Two-electron density-matrix bounds for tetrachloromethane (CCl₄), (8e, 8o)

The model geometry is Td, with these bond lengths in Å: each C–Cl 1.77. H is the Coulomb Hamiltonian of 8 electrons in the 8 natural orbitals of a ¹A₁ CASSCF/def2-SVP solution, with 33 inner orbitals (13 a₁, 4 a₂, 8 b₁, 8 b₂) kept full. This finite model is defined by its integrals in double precision, and its lower bounds say nothing about the continuum.

Orbitals (C2v labels; main atomic weights):
1 (a₁): σ(C–Cl); Cl 3p 49%, C 2s 47%
2 (a₁): σ(C–Cl); Cl 3p 59%, C 2p 40%
3 (b₁): σ(C–Cl1, C–Cl2); Cl1/Cl2 3p 59%, C 2p 40%
4 (b₂): σ(C–Cl3, C–Cl4); Cl3/Cl4 3p 59%, C 2p 40%
5 (a₁): σ*(C–Cl); Cl 3p 50%, C 2s 45%
6 (a₁): σ*(C–Cl); C 2p 48%, Cl 3p 39%
7 (b₁): σ*(C–Cl1, C–Cl2); C 2p 48%, Cl1/Cl2 3p 37%
8 (b₂): σ*(C–Cl3, C–Cl4); C 2p 48%, Cl3/Cl4 3p 37%

The determinant Φ with occupations |22220000⟩ lies at −1875.1980 hartree. E is H's lowest singlet eigenvalue, in millihartree (mEh) from there, and −E will be called the correlation energy. How closely does each positivity condition bound E, and what does it forbid?

Energy bounds are rounded outwards (lower ones down, upper ones up). The gaps and percentages that follow come from the printed numbers, and are rounded down where marked ≥.

⟨H⟩ is linear in the one- and two-electron density matrices (the moments), so its minimum under conditions that every state obeys is a lower bound, here certified in interval arithmetic. The minimizing moments are called the optimum. With annihilators a, occupations n = a†a and their total N, ⟨B†B⟩ ≥ 0 for any linear combination B of monomials aa (D), a†a† (Q) or a†a (G). For aaa (T1) or a†aa (T2), the three-electron terms cancel in ⟨B†B + BB†⟩ ≥ 0. The moments are spin-invariant, and obey the sum rules ⟨X(N − 8)⟩ = ⟨XS_z⟩ = 0 for X = 1 or a†a. So the 8 electrons form 10 singlet and 18 triplet pairs, as do the 8 holes. The 352 distinct moments fill blocks of these sizes.
operators | A₁ | A₂ | B₁ | B₂
D, Q, spin 0 | 16 | 4 | 8 | 8
D, Q, spin 1 | 8 | 4 | 8 | 8
G, spin 0 | 24 | 8 | 16 | 16
G, spin 1 | 24 | 8 | 16 | 16
T1, spin 1/2 | 52 | 32 | 42 | 42
T1, spin 3/2 | 12 | 16 | 14 | 14
T2, spin 1/2 | 160 | 96 | 128 | 128
T2, spin 3/2 | 64 | 48 | 56 | 56

H couples Φ by V = 147 mEh to a function with occupations |11221100⟩ that lies Δ = 1709 above it, so those two alone reach about Δ/2 − √(V² + Δ²/4) = −13. Full CI (492 ¹A₁ functions) gives a state Ψ with the leading weights |22220000⟩ 0.939, |11221100⟩ 0.0060, |12121010⟩ 0.0060, |12211001⟩ 0.0060, |21120110⟩ 0.0058, |21210101⟩ 0.0058 and occupations 1.973, 1.967, 1.967, 1.967, 0.034, 0.030, 0.030, 0.030. Ψ proves E ≤ −103.236 and is numerically exact, so a lower bound's gap to that is its own slack. Among cheaper upper bounds, CISD (51 functions) gives −96.7, CISDT (159 functions) gives −97.9 and CISDTQ (333 functions) gives −102.92.

In the ladder, Pauli caps each spin orbital at one electron. An eigenvalue is the least value of a condition's mean square over B with coefficients of norm 1, and the last column has those below −10⁻⁵ of the next two conditions, at each optimum.
conditions | E ≥ | gap | gap over −E | seconds | eigenvalues
D | −2446 | 2342.764 | 2269% | 0.04 | Q −1.6, G −4.0
D+Pauli | −1713 | 1609.764 | 1559% | 0.06 | Q −0.86, G −2.0
DQ | −697 | 593.764 | 575% | 0.05 | G −1.8, T1 −0.27
DG | −118.12 | 14.884 | 14% | 0.1 | Q −0.032, T1 −0.029
DQG | −115.73 | 12.494 | 12% | 0.1 | T1 −0.011, T2 −0.018
DQG+T1 | −106.54 | 3.304 | 3.2% | 0.3 | T2 −0.0022
DQG+T2 | −103.664 | 0.428 | 0.41% | 1.5 | –
DQG+T1+T2 | −103.664 | 0.428 | 0.41% | 1.9 | –

D alone lets orbital 1 [σ(C–Cl)] hold 3.67 electrons, and Pauli closes 31% of the D gap.

The D+Pauli optimum violates Q, for example on orbitals 1, 2 [σ(C–Cl)]. Take B₁ = a†₁↑a†₁↓ and B₂ = a†₂↑a†₂↓.
rounded mean of | Ψ | D+Pauli
B₁†B₁ = (1−n₁↑)(1−n₁↓) = 1 − n₁↑ − n₁↓ + n₁↑n₁↓ | 0.004 | 0.583
B₂†B₂ = (1−n₂↑)(1−n₂↓) = 1 − n₂↑ − n₂↓ + n₂↑n₂↓ | 0.005 | 0.058
B₁†B₂ = a₁↓a₁↑a†₂↑a†₂↓ = a†₂↑a†₂↓a₁↓a₁↑ | 0.004 | −0.964
In the last column the cross term's size exceeds the Cauchy–Schwarz limit √(0.583×0.058) = 0.184. For B = B₁ + B₂, ⟨B†B⟩ = 0.583 + 0.058 − 2×0.964 = −1.287, against 0.017 in Ψ. In all, Q closes 63% of the D+Pauli gap. Imposing this 2×2 block alone gains next to nothing. All of Q on these 2 orbitals gains next to nothing.

The DQ optimum violates G, for example on orbitals 1, 2 [σ(C–Cl)] and 5, 6 [σ*(C–Cl)]. Take B₁ = a†₅↓a₁↓, B₂ = a†₆↑a₂↑ and B₃ = a†₁↑a₅↑.
rounded mean of | Ψ | DQ
B₁†B₁ = n₁↓(1−n₅↓) = n₁↓ − n₁↓n₅↓ | 0.978 | 0.878
B₂†B₂ = n₂↑(1−n₆↑) = n₂↑ − n₂↑n₆↑ | 0.980 | 0.875
B₃†B₃ = (1−n₁↑)n₅↑ = n₅↑ − n₁↑n₅↑ | 0.009 | 0.122
B₁†B₂ = a†₁↓a₅↓a†₆↑a₂↑ = −a†₁↓a†₆↑a₅↓a₂↑ | −0.005 | 0.001
B₁†B₃ = a†₁↓a₅↓a†₁↑a₅↑ = a†₁↑a†₁↓a₅↓a₅↑ | −0.042 | −0.382
B₂†B₃ = a†₂↑a₆↑a†₁↑a₅↑ = a†₁↑a†₂↑a₆↑a₅↑ | 0.018 | 0.326
For B = B₁ − B₂ + 2B₃, the last column gives ⟨B†B⟩ = 0.878 + 0.875 + 4×0.122 − 2×0.001 − 4×0.382 − 4×0.326 = −0.593, against 1.764 in Ψ. In all, G closes 98% of the DQ gap. Imposing this 3×3 block alone gives E ≥ −685, or 2.1% of the gain from G. All of G on these 4 orbitals gives E ≥ −613, or 14% of that gain.

The DG optimum violates Q, for example on orbitals 2 [σ(C–Cl)] and 6 [σ*(C–Cl)]. Take B₁ = a†₆↑a†₆↓ and B₂ = a†₂↑a†₂↓.
rounded mean of | Ψ | DG
B₁†B₁ = (1−n₆↑)(1−n₆↓) = 1 − n₆↑ − n₆↓ + n₆↑n₆↓ | 0.975 | 0.976
B₂†B₂ = (1−n₂↑)(1−n₂↓) = 1 − n₂↑ − n₂↓ + n₂↑n₂↓ | 0.005 | 0.000
B₁†B₂ = a₆↓a₆↑a†₂↑a†₂↓ = a†₂↑a†₂↓a₆↓a₆↑ | −0.059 | −0.066
In the last column B₂ has a mean square of about zero, which by Cauchy–Schwarz leaves no room for such a cross term. For B = B₁ + 9B₂, ⟨B†B⟩ = 0.976 + 81×0.000 − 18×0.066 = −0.212, against 0.318 in Ψ. In all, Q closes 16% of the DG gap. Imposing this 2×2 block alone gives E ≥ −118.04, or 3.3% of the gain from Q. All of Q on these 2 orbitals gives E ≥ −118.04, or 3.3% of that gain.

The DQG optimum violates T1, for example on orbitals 1 [σ(C–Cl)], 3 [σ(C–Cl1, C–Cl2)], 5 [σ*(C–Cl)], 7 [σ*(C–Cl1, C–Cl2)] and 8 [σ*(C–Cl3, C–Cl4)]. Take B₁ = a₈↓a₅↑a₃↑ and B₂ = a₈↓a₇↑a₁↑ (braces are anticommutators).
rounded mean of | Ψ | DQG
{B₁†, B₁} = n₃↑n₅↑n₈↓ + (1−n₃↑)(1−n₅↑)(1−n₈↓) = 1 − n₃↑ − n₅↑ − n₈↓ + n₃↑n₅↑ + n₃↑n₈↓ + n₅↑n₈↓ | 0.0155 | 0.0172
{B₂†, B₂} = n₁↑n₇↑n₈↓ + (1−n₁↑)(1−n₇↑)(1−n₈↓) | 0.0099 | 0.0007
{B₁†, B₂} = [n₈↓ + (1−n₈↓)]a†₃↑a†₅↑a₇↑a₁↑ = a†₃↑a†₅↑a₇↑a₁↑ | −0.0093 | −0.0093
In the last column the cross term's size exceeds the Cauchy–Schwarz limit √(0.0172×0.0007) = 0.0035. For B = B₁ + 2B₂, ⟨B†B + BB†⟩ = 0.0172 + 4×0.0007 − 4×0.0093 = −0.0172, against 0.0179 in Ψ. In all, T1 closes 74% of the DQG gap. Imposing this 2×2 block alone gives E ≥ −115.51, or 2.4% of the gain from T1. All of T1 on these 5 orbitals gives E ≥ −114.80, or 10% of that gain.

The DQG optimum violates T2, for example on orbitals 1 [σ(C–Cl)], 3 [σ(C–Cl1, C–Cl2)], 5 [σ*(C–Cl)], 7 [σ*(C–Cl1, C–Cl2)] and 8 [σ*(C–Cl3, C–Cl4)]. Take B₁ = a†₇↓a₈↑a₅↓ and B₂ = a†₃↓a₈↑a₁↓.
rounded mean of | Ψ | DQG
{B₁†, B₁} = n₅↓(1−n₇↓)n₈↑ + (1−n₅↓)n₇↓(1−n₈↑) = n₇↓ − n₅↓n₇↓ + n₅↓n₈↑ − n₇↓n₈↑ | 0.0169 | 0.0187
{B₂†, B₂} = n₁↓(1−n₃↓)n₈↑ + (1−n₁↓)n₃↓(1−n₈↑) | 0.0113 | 0.0022
{B₁†, B₂} = [n₈↑ + (1−n₈↑)]a†₃↓a†₅↓a₇↓a₁↓ = a†₃↓a†₅↓a₇↓a₁↓ | −0.0093 | −0.0093
In the last column the cross term's size exceeds the Cauchy–Schwarz limit √(0.0187×0.0022) = 0.0064. For B = B₁ + 2B₂, ⟨B†B + BB†⟩ = 0.0187 + 4×0.0022 − 4×0.0093 = −0.0097, against 0.0249 in Ψ. In all, T2 closes 97% of the DQG gap. Imposing this 2×2 block alone gives E ≥ −115.71, or 0.2% of the gain from T2. All of T2 on these 5 orbitals gives E ≥ −114.10, or 14% of that gain.

The DQG+T1 optimum violates T2, for example on orbitals 1, 2 [σ(C–Cl)], 3 [σ(C–Cl1, C–Cl2)], 4 [σ(C–Cl3, C–Cl4)] and 5 [σ*(C–Cl)]. Take B₁ = a†₂↓a₂↑a₁↑, B₂ = a†₃↓a₃↑a₁↑, B₃ = a†₄↓a₄↑a₁↑ and B₄ = a†₅↓a₅↑a₁↑.
rounded mean of | Ψ | DQG+T1
{B₁†, B₁} = n₁↑n₂↑(1−n₂↓) + (1−n₁↑)(1−n₂↑)n₂↓ = n₂↓ + n₁↑n₂↑ − n₁↑n₂↓ − n₂↑n₂↓ | 0.00817 | 0.00764
{B₂†, B₂} = n₁↑n₃↑(1−n₃↓) + (1−n₁↑)(1−n₃↑)n₃↓ | 0.00596 | 0.00567
{B₃†, B₃} = n₁↑n₄↑(1−n₄↓) + (1−n₁↑)(1−n₄↑)n₄↓ | 0.00596 | 0.00567
{B₄†, B₄} = n₁↑n₅↑(1−n₅↓) + (1−n₁↑)(1−n₅↑)n₅↓ | 0.00696 | 0.00480
{B₁†, B₂} = [n₁↑ + (1−n₁↑)]a†₂↑a†₃↓a₃↑a₂↓ = a†₂↑a†₃↓a₃↑a₂↓ | −0.00291 | −0.00317
{B₁†, B₃} = [n₁↑ + (1−n₁↑)]a†₂↑a†₄↓a₄↑a₂↓ = a†₂↑a†₄↓a₄↑a₂↓ | −0.00291 | −0.00317
{B₁†, B₄} = [n₁↑ + (1−n₁↑)]a†₂↑a†₅↓a₅↑a₂↓ = a†₂↑a†₅↓a₅↑a₂↓ | 0.00096 | 0.00168
{B₂†, B₃} = [n₁↑ + (1−n₁↑)]a†₃↑a†₄↓a₄↑a₃↓ = a†₃↑a†₄↓a₄↑a₃↓ | −0.00070 | −0.00120
{B₂†, B₄} = [n₁↑ + (1−n₁↑)]a†₃↑a†₅↓a₅↑a₃↓ = a†₃↑a†₅↓a₅↑a₃↓ | 0.00096 | 0.00168
{B₃†, B₄} = [n₁↑ + (1−n₁↑)]a†₄↑a†₅↓a₅↑a₄↓ = a†₄↑a†₅↓a₅↑a₄↓ | 0.00096 | 0.00168
For B = B₁ + B₂ + B₃ − B₄, the last column gives ⟨B†B + BB†⟩ = 0.00764 + 0.00567 + 0.00567 + 0.00480 − 2×0.00317 − 2×0.00317 − 2×0.00168 − 2×0.00120 − 2×0.00168 − 2×0.00168 = −0.00138, against 0.00825 in Ψ. In all, T2 closes 87% of the DQG+T1 gap. Imposing this 4×4 block alone gains next to nothing. All of T2 on these 5 orbitals gives E ≥ −106.51, or 1.0% of the gain from T2.

The optima's moments, here and above, are uncertified. In this selection, n with no arrow counts both spins, and S is an orbital's spin.
rounded mean of | Ψ | DQG+T1+T2 | DQG+T1 | DQG | DQ
n₁ | 1.973 | 1.973 | 1.972 | 1.965 | 1.756
n₂, n₃, n₄ | 1.967 | 1.967 | 1.965 | 1.964 | 1.751
n₅ | 0.034 | 0.035 | 0.038 | 0.036 | 0.244
n₆, n₇, n₈ | 0.030 | 0.031 | 0.032 | 0.036 | 0.249
a†₇↑a†₇↓a₃↓a₃↑ | −0.072 | −0.072 | −0.075 | −0.082 | −0.338
a†₆↑a†₆↓a₂↓a₂↑ | −0.059 | −0.059 | −0.061 | −0.051 | −0.332
a†₅↑a†₅↓a₁↓a₁↑ | −0.042 | −0.042 | −0.035 | 0.004 | −0.382
S₂·S₆ | −0.008 | −0.008 | −0.007 | −0.006 | −0.012
S₃·S₇ | −0.007 | −0.007 | −0.007 | −0.006 | −0.013

So −103.664 ≤ E ≤ −103.236. CISD provably holds at least 96.7/115.73 ≥ 83.5% of the correlation energy by DQG, and 96.7/103.664 ≥ 93.2% by DQG+T1+T2.